Cutting an acyclic C₁₂H₁₄ hydrocarbon into fragments: lower bounds in the extended Hubbard model

The molecule is C₁₂H₁₄, with the SMILES C=CC(=C)C(=C)C=C(C=C)C=C. Its 12 carbons, numbered in that order, have one π orbital each, and the 11 bonds are 1–2–3–4, 5–6, 7–8–9–10, 11–12, 3–5, 5–7 and 8–11. The Hamiltonian is H = −t Σ hᵢⱼ + U Σ nᵢ↑nᵢ↓ + V Σ (nᵢ − 1)(nⱼ − 1), where hᵢⱼ = Σσ (c†ᵢσ cⱼσ + h.c.) hops along a bond. Here t = 1, U = 4 and V = 1.5 on the bonds, so energies are in units of t.

We bound E₀, the lowest energy of this finite lattice model with 12 π electrons, using interacting pieces of at most six atoms.

Bounds are rounded outwards (lower ones down, upper ones up, after a tiny safety margin that can shift even round values). Gaps and percentages come from the printed numbers.

From above, the best determinant found, which breaks spin symmetry with |n↑ − n↓| up to 0.78, gives −7.062 and a Lanczos vector of spin 0 over 853,776 determinants gives E₀ ≤ −8.345, with a hopping energy of −12.5. For a lower bound, put xᵢ = nᵢ − 1 and qᵢ = xᵢ²/2. Since Σxᵢ = 0, the on-site terms equal 4Σqᵢ. If H is cut into pieces, E₀ is at least the sum of their lowest eigenvalues, each taken over all electron numbers N and spins S (Anderson's bound).

Start with the bonds. Each term is shared equally among those of the 11 pieces that contain it. Like pieces share a row.

piece | how many | N, S | energy ≥
−h₁₂ + 4q₁ + 2q₂ + (3/2)x₁x₂ | 3 | 2, 0 | −1.38601
−h₂₃ + 2q₂ + (4/3)q₃ + (3/2)x₂x₃ | 5 | 2, 0 | −1.91841
−h₃₄ + (4/3)q₃ + 4q₄ + (3/2)x₃x₄ | 2 | 2, 0 | −1.50001
−h₃₅ + (4/3)(q₃ + q₅) + (3/2)x₃x₅ | 1 | 2, 0 | −2.08507

So E₀ ≥ −3×1.38601 − 5×1.91841 − 2×1.50001 − 2.08507 = −18.83517. The pieces' ground states disagree: ⟨q₃⟩ is 0.180 in {3, 4} but 0.260 in {3, 5} (the symmetry-averaged trial state has 0.162). Moving a little of a term to the piece where it contributes the higher energy raises the sum.

The next table tunes the shares, then adds a free-electron piece that spans the whole graph (its minimum is −Σ|one-electron levels|), and then lets overlapping pieces trade terms Sᵢ·Sⱼ, xᵢxⱼ and longer hops that cancel in the sum. A piece that lies inside a larger one is dropped.

pieces | how many | atoms in each | equal | tuned | free piece | trades | gap/hopping energy | seconds
bonds | 11 | 2 | −18.836 | −18.568 | −12.611 | −12.611 | 34% | 1.9
stars (an atom and its neighbours) | 7 | 3–4 | −10.657 | −8.974 | −8.974 | −8.967 | 5.0% | 2.4
connected triples | 13 | 3 | −12.272 | −10.287 | −9.985 | −9.955 | 13% | 3.4
connected sets of four | 17 | 4 | −12.116 | −8.972 | −8.972 | −8.868 | 4.2% | 9.6
bonds with all their neighbours | 6 | 5–6 | −10.655 | −8.720 | −8.720 | −8.636 | 2.3% | 14

For the bonds with all their neighbours, the three steps remove 84%, 0% and 4% of the equal shares' gap.

Here is a whole certificate on the bonds with all their neighbours, with the shares from the column “tuned” rounded. Two pieces are left with no terms. Copies are images under the symmetry (9↔11, 10↔12). A piece's slack is its mean in the symmetry-averaged trial state less its bound.

piece | copies | N, S | energy ≥ | slack
−(h₁₂ + h₂₃ + h₃₄) − 0.5h₃₅ + 4(q₁ + q₂ + q₄) + 4.1q₃ − 0.1q₅ + 1.5(x₁x₂ + x₂x₃ + x₃x₄) + 0.8x₃x₅ | 1 | 4, 0 or 6, 0 | −2.757 | 0.041
−0.5h₃₅ − (h₅₆ + h₅₇) − 0.4h₇₈ − 0.1q₃ + 4.1q₅ + 4q₆ + 3.4q₇ + 0.2q₈ + 0.7x₃x₅ + 1.5(x₅x₆ + x₅x₇) + 0.5x₇x₈ | 1 | 5, 1/2 | −2.185 | 0.192
−0.3h₇₈ − 0.8h₈₉ − 0.2h₈,₁₁ − h₉,₁₀ + 0.3q₇ + 1.9q₈ + 3.9q₉ + 4q₁₀ + 0.1q₁₁ + 0.5x₇x₈ + 1.1x₈x₉ + 0.4x₈x₁₁ + 1.5x₉x₁₀ | 2 | 4, 0 or 6, 0 | −1.904 | 0.086

So E₀ ≥ −2.757 − 2.185 − 2×1.904 = −8.750. The slacks of all copies add up to 0.405, which is this certificate's gap, and 47% of that lies in the piece on {3, 5, 6, 7, 8}. The best entry in the table of all the cuts gives −8.636 ≤ E₀ ≤ −8.345.